The 3dπ level of NLi⁹⁺ at R = 4 bohr

An electron in ℝ³ has H = −½Δ − 7/r_A − 3/r_B in atomic units, with A and B fixed 4 apart. In ξ = (r_A+r_B)/4 and η = (r_B−r_A)/4, 3dπ has axial angular momentum m = 1, no node in ξ and one node in η. We enclose the 3dπ eigenvalue E.

Bounds are rounded outwards (lower ones down, upper ones up). Gaps and percentages come from the printed numbers, unless stated otherwise.

At R = 0 the level is the 3d state of charge 10, at −50/9. 2pπ and 3dπ never cross, so at large R they end at −49/8 (n = 2 on A) and −49/18 (n = 3 on A), 3dπ with parabolic numbers n₁ = 0, n₂ = 1. The multipole series −49/18 − 3/R − 27/(14R²) + 27/(49R³) estimates −3.584, without proof.

With E = −(1/8)p², 2r_Ar_B(H−E) splits into
X = −∂(ξ²−1)∂ + 1/(ξ²−1) + p²(ξ²−1) − 40ξ on ξ > 1 and Y = −∂(1−η²)∂ + 1/(1−η²) + p²(1−η²) − 16η on |η| < 1.
Let α be X's lowest eigenvalue, and β Y's second. Both grow with p, and they cancel at the p of 3dπ. So any p and λ with α ≥ λ ≥ −β prove E ≥ −(1/8)p², and the reverse inequalities prove the reverse.

For a lower bound take p = 5.38 and λ = −24.5, and put ν = 40/2p = 1000/269 and x = 10.76(ξ−1). Expand in Laguerre functions, f = √x e^(−x/2) Σ cₖLₖ⁽¹⁾(x), whose squared norms go as the binomials C(k+1,1). X is the diagonal 21.52(k+1) − ν(ν−1) − 40, plus D†D with D = x d/dx + x/2 − 731/269, minus 5.38/(x+21.52). D†D is a sum of squares that link neighbouring k. The last term is −1/4 plus more squares, since f²x/(x+21.52) is the minimum of (f−d)² + xd²/21.52 over a second series d with coefficients dₖ. Dropping the squares that reach k ≥ 2 can only lower X + 24.5. It leaves a diagonal tail ≥ 38.7 and this form, exact in the proof and rounded here:
−4.332c₀² + 34.38c₁² + (2.217c₀ + 2c₁)² + 0.25(c₀ − d₀)² + 0.5(c₁ − d₁)² + 0.02323(d₀ − d₁)².
Gaussian elimination, here and below on the exact form, gives the pivots 0.273 (d₀), 0.606 (c₀), 0.521 (d₁), 6.21 (c₁). Each negative one counts an eigenvalue under λ, and with no negative pivot, α ≥ −24.5.

On series Σ (2l+1)uₗPₗ⁽¹⁾(η) of associated Legendre functions, Y − 24.5 has the form Σ C(l+1,2)[(2l+1)(l²+l−40.5)uₗ² + 16(l+2)(uₗ−uₗ₊₁)² + 28.9444(l+2)(l+3)(uₗ−uₗ₊₂)²/(2l+3)]. Dropping the squares that reach l ≥ 10 leaves a tail ≥ 69.5 and this symmetric 9×9 band matrix:
l | diagonal | to l+1 | to l+2 | pivot
1 | 1.967 | −48 | −69.47 | 1.97
2 | −29.41 | −192 | −248.1 | −1201
3 | 123.4 | −480 | −578.9 | 636
4 | 948.2 | −960 | −1105 | 987
5 | 3357 | −1680 | −1870 | 1730
6 | 8800 | −2688 | −2918 | 2876
7 | 19391 | −4032 | −4291 | 5805
8 | 31988 | −5760 | – | 12203
9 | 52373 | – | – | 35215
With one negative pivot, β ≥ 24.5 and E ≥ −(1/8)(5.38)² ≥ −3.619.

For an upper bound keep every square, but set the coefficients with k ≥ 2 or l ≥ 10 to zero, which can only raise α and β. At p = 5.35, λ = −24.5 and ν = 400/107, X + 24.5 gives
−4.587c₀² + 33.63c₁² + (2.238c₀ + 2c₁)² + 2(1.238c₁)² + 0.25(c₀ − d₀)² + 0.5(c₁ − d₁)² + 0.02336(d₀ − d₁)² + 0.07009d₁²,
which is about −2.0 at (d₀, c₀, d₁, c₁) = (7, 8, 0, −1), so α < −24.5. Y − 24.5 gives Σ C(l+1,2)[(2l+1)(l²+l−40.5)uₗ² + 16(l+2)(uₗ−uₗ₊₁)² + 28.6225(l+2)(l+3)(uₗ−uₗ₊₂)²/(2l+3)]:
l | diagonal | to l+1 | to l+2 | pivot
1 | 1.194 | −48 | −68.69 | 1.19
2 | −32.16 | −192 | −245.3 | −1962
3 | 116.1 | −480 | −572.5 | 611
4 | 933.2 | −960 | −1093 | 944
5 | 3329 | −1680 | −1849 | 1594
6 | 8756 | −2688 | −2885 | 2171
7 | 19322 | −4032 | −4243 | 228
8 | 37921 | −5760 | – | −606088
9 | 68341 | – | – | 77098
With 2 negative pivots, β < 24.5 and E < −3.577.

Keeping N Laguerre and L Legendre terms, and tuning p, gives these bounds on E. The spreads are the distances between the two bounds on α, and on β, at the true p.
N | L | α spread | β spread | lower | upper | gap/(−E) | time
0 | 0 | – | – | −20.5 | none | – | 7 ms
2 | 3 | 0.04 | 27 | −11.4 | −3.0 | 234% | 8 ms
2 | 5 | 0.04 | 7 | −4.32 | −3.42 | 25% | 7 ms
2 | 7 | 0.04 | 1 | −3.75 | −3.58 | 4.7% | 8 ms
2 | 9 | 0.04 | 0.03 | −3.6013 | −3.5941 | 0.20% | 7 ms
3 | 11 | 6×10⁻⁶ | 0.0002 | −3.594921 | −3.594894 | 0.00075% | 9 ms
3 | 13 | 6×10⁻⁶ | 9×10⁻⁷ | −3.59489644 | −3.59489573 | 2.0×10⁻⁵% | 8 ms
4 | 15 | 8×10⁻⁹ | 2×10⁻⁹ | −3.5948958411 | −3.5948958400 | 3.1×10⁻⁸% | 9 ms
The first row, with no squares, solves 4p + 20/p − 400/p² = 50.25. With long cuts but one whole group of squares omitted, the bound is −11.2 without p²(1−η²) (212% too low), −7.38 without 16(1−η) (105% too low), −4.01 without D†D (12% too low) and −3.5976 without the differences of the dₖ (0.075% too low). The estimate −3.584 was 0.30% too high.

Uncertified, the eigenfunctions of X and Y for 3dπ have ⟨ξ⟩ = 1.231, ⟨ξ²⟩ = 1.542, ⟨η⟩ = 0.522 and ⟨η²⟩ = 0.374. So ⟨1/r_A⟩ = (1/2)(1.231 + 0.522)/(1.542 − 0.374) = 0.750, ⟨1/r_B⟩ = (1/2)(1.231 − 0.522)/(1.542 − 0.374) = 0.304. Their unrounded values give ⟨−½Δ⟩ = 2.57 and, by the virial theorem, dE/dR = 0.26.

Changing the number of ξ nodes from 0, cuts that reach a gap of 0.01% before rounding give:
level | ξ, η nodes | p | N | L | E
3dπ | 0, 1 | 5.4 | 3 | 10 | [−3.5952, −3.5948]
4dπ | 1, 1 | 4.2 | 4 | 9 | [−2.2291, −2.2288]
5dπ | 2, 1 | 3.5 | 5 | 9 | [−1.5223, −1.5222]
6dπ | 3, 1 | 3.0 | 6 | 8 | [−1.1054, −1.1052]
7dπ | 4, 1 | 2.6 | 7 | 8 | [−0.83856, −0.83853]
Written as −100/(2(n−δ)²), their midpoints have the quantum defects δ ≈ −0.729, −0.736, −0.731, −0.726 and −0.722.